Ground state of a quantum graph with two independent loops and six Dirichlet ends

The wires are AC, BD, CE, CJ, EF, FI, EO, HO, IO of length 1; AB, DG, FH, HJ, IJ, AO, BO, DO of length 2. On each, the Hamiltonian is −d²/dx². At an end marked O, ψ = 0. At the vertices A to J, ψ is continuous and its outgoing slopes add up to zero. Bound the lowest level λ₁.

Bounds are rounded outwards (lower ones down, upper ones up), and the tabulated energies are rounded up. Gaps come from the printed bounds.

The total length is 25, and cutting DG would isolate a part from O, so rearrangement onto an interval with one free end gives λ₁ ≥ π²/2500 ≥ 0.00394.

The torsion function w solves −w″ = 1. Its vertex values, named after the vertices, obey Σ(own − neighbour's)/ℓ = Σℓ/2, summed over a vertex's wires, of lengths ℓ:

4A − B − 2C = 5
−A + 4B − 2D = 5
−2A + 6C − 2E − 2J = 3
−2B + 4D − G = 5
−2C + 6E − 2F = 3
−2E + 5F − H − 2I = 4
−D + G = 2
−F + 4H − J = 5
−2F + 5I − J = 4
−2C − H − I + 4J = 5

So (A, B, C, D, E, F, G, H, I, J) = (2404, 2482, 2477, 2672, 1733, 2068, 3544, 1722, 1704, 2640)/436.

wire | ℓ | w, with x from the first end | maximum | ∫w | ∫w²
AB | 2 | 601/109 + 475x/436 − x²/2 | 6.107 at x = 475/436 | 11.87 | 70.53
AC | 1 | 601/109 + 291x/436 − x²/2 | 5.736 at x = 291/436 | 5.68 | 32.28
BD | 1 | 1241/218 + 102x/109 − x²/2 | 6.131 at x = 102/109 | 5.99 | 35.94
CE | 1 | 2477/436 − 263x/218 − x²/2 | 5.681 at C | 4.91 | 24.37
CJ | 1 | 2477/436 + 381x/436 − x²/2 | 6.063 at x = 381/436 | 5.95 | 35.43
DG | 2 | 668/109 + 2x − x²/2 | 8.128 at G | 14.92 | 112.07
EF | 1 | 1733/436 + 553x/436 − x²/2 | 4.743 at F | 4.44 | 19.78
FH | 2 | 517/109 + 263x/436 − x²/2 | 4.925 at x = 263/436 | 9.36 | 43.95
FI | 1 | 517/109 − 73x/218 − x²/2 | 4.743 at F | 4.41 | 19.50
HJ | 2 | 861/218 + 895x/436 − x²/2 | 6.055 at J | 10.67 | 57.72
IJ | 2 | 426/109 + 226x/109 − x²/2 | 6.055 at J | 10.63 | 57.31
AO | 2 | 601/109 − 383x/218 − x²/2 | 5.514 at A | 6.18 | 24.21
BO | 2 | 1241/218 − 805x/436 − x²/2 | 5.693 at B | 6.36 | 25.67
DO | 2 | 668/109 − 225x/109 − x²/2 | 6.128 at D | 6.80 | 29.39
EO | 1 | 1733/436 − 1515x/436 − x²/2 | 3.975 at E | 2.07 | 5.61
HO | 1 | 861/218 − 376x/109 − x²/2 | 3.950 at H | 2.06 | 5.54
IO | 1 | 426/109 − 743x/218 − x²/2 | 3.908 at I | 2.04 | 5.43

For a positive function, the least value of −w″/w is a lower bound (Barta), so λ₁ ≥ 1/max w ≥ 0.1230. As a trial state, w gives λ₁ ≤ ∫w/∫w² ≈ 114.3/604.7, at most 0.1891.

Grounding one more vertex (ψ = 0 there) gives a lowest level of at most λ₂. The new torsion function peaks at 27/4 for A, 5.447 for B, 213/29 for C, 5.693 for D, 7.807 for E, 7.911 for F, 5.890 for G, 7.980 for H, 7.960 for I and 7.694 for J. With B grounded it has A = 3476/967, C = 9069/1934, D = 7/3, E = 6839/1934, F = 8547/1934, G = 13/3, H = 7183/1934, I = 7069/1934, J = 10515/1934 and peaks on HJ, so Barta gives λ₂ ≥ 0.183.

With more digits, the energy of w is 114.3471/604.7178 ≈ 0.189092, and its variance is 25/604.7178 − 0.189092² ≈ 0.005586. Temple's inequality needs λ₂ above that energy, so 0.183 is of no use with w. Each further step solves −v″ = w and replaces w by v. The table gives its energy and variance, and Temple's bound both with λ₂ ≥ 0.183 and with λ₂ ≥ 0.247, which an exact count of levels proves.

step | upper | variance | lower, with 0.183 | with 0.247 | smaller gap/upper | time so far
1 | 0.1891 | 0.005586 | no bound | 0.0926 | 51% | <1 ms
2 | 0.1842 | 0.00029 | no bound | 0.1795 | 2.6% | 3 ms
3 | 0.1823 | 0.000147 | no bound | 0.1800 | 1.3% | 6 ms
4 | 0.181248 | 7.98×10⁻⁵ | 0.1357 | 0.1800 | 0.69% | 8 ms

With the bound on λ₂ at 1.36 times the last energy, this converges slowly. On a wire of length ℓ, a solution of energy k² is fixed by its end values, which allows an exact count. The number of levels below k² is Σ⌊kℓ/π⌋ plus the number of negative Gaussian pivots of the vertex matrix with diagonal Σ cot kℓ and off-diagonals −1/sin kℓ.

Here every kℓ is below π, so only the pivots count.

k | pivots, A to J | count
0.4243 | 3.98, 3.53, 4.97, 2.24, 5.42, 4.22, 0.082, 3.55, 3.72, 0.00095 | 0
0.4244 | 3.97, 3.53, 4.97, 2.24, 5.42, 4.22, 0.082, 3.55, 3.72, −0.0062 | 1

The count alone gives 0.180030 ≤ λ₁ ≤ 0.180116.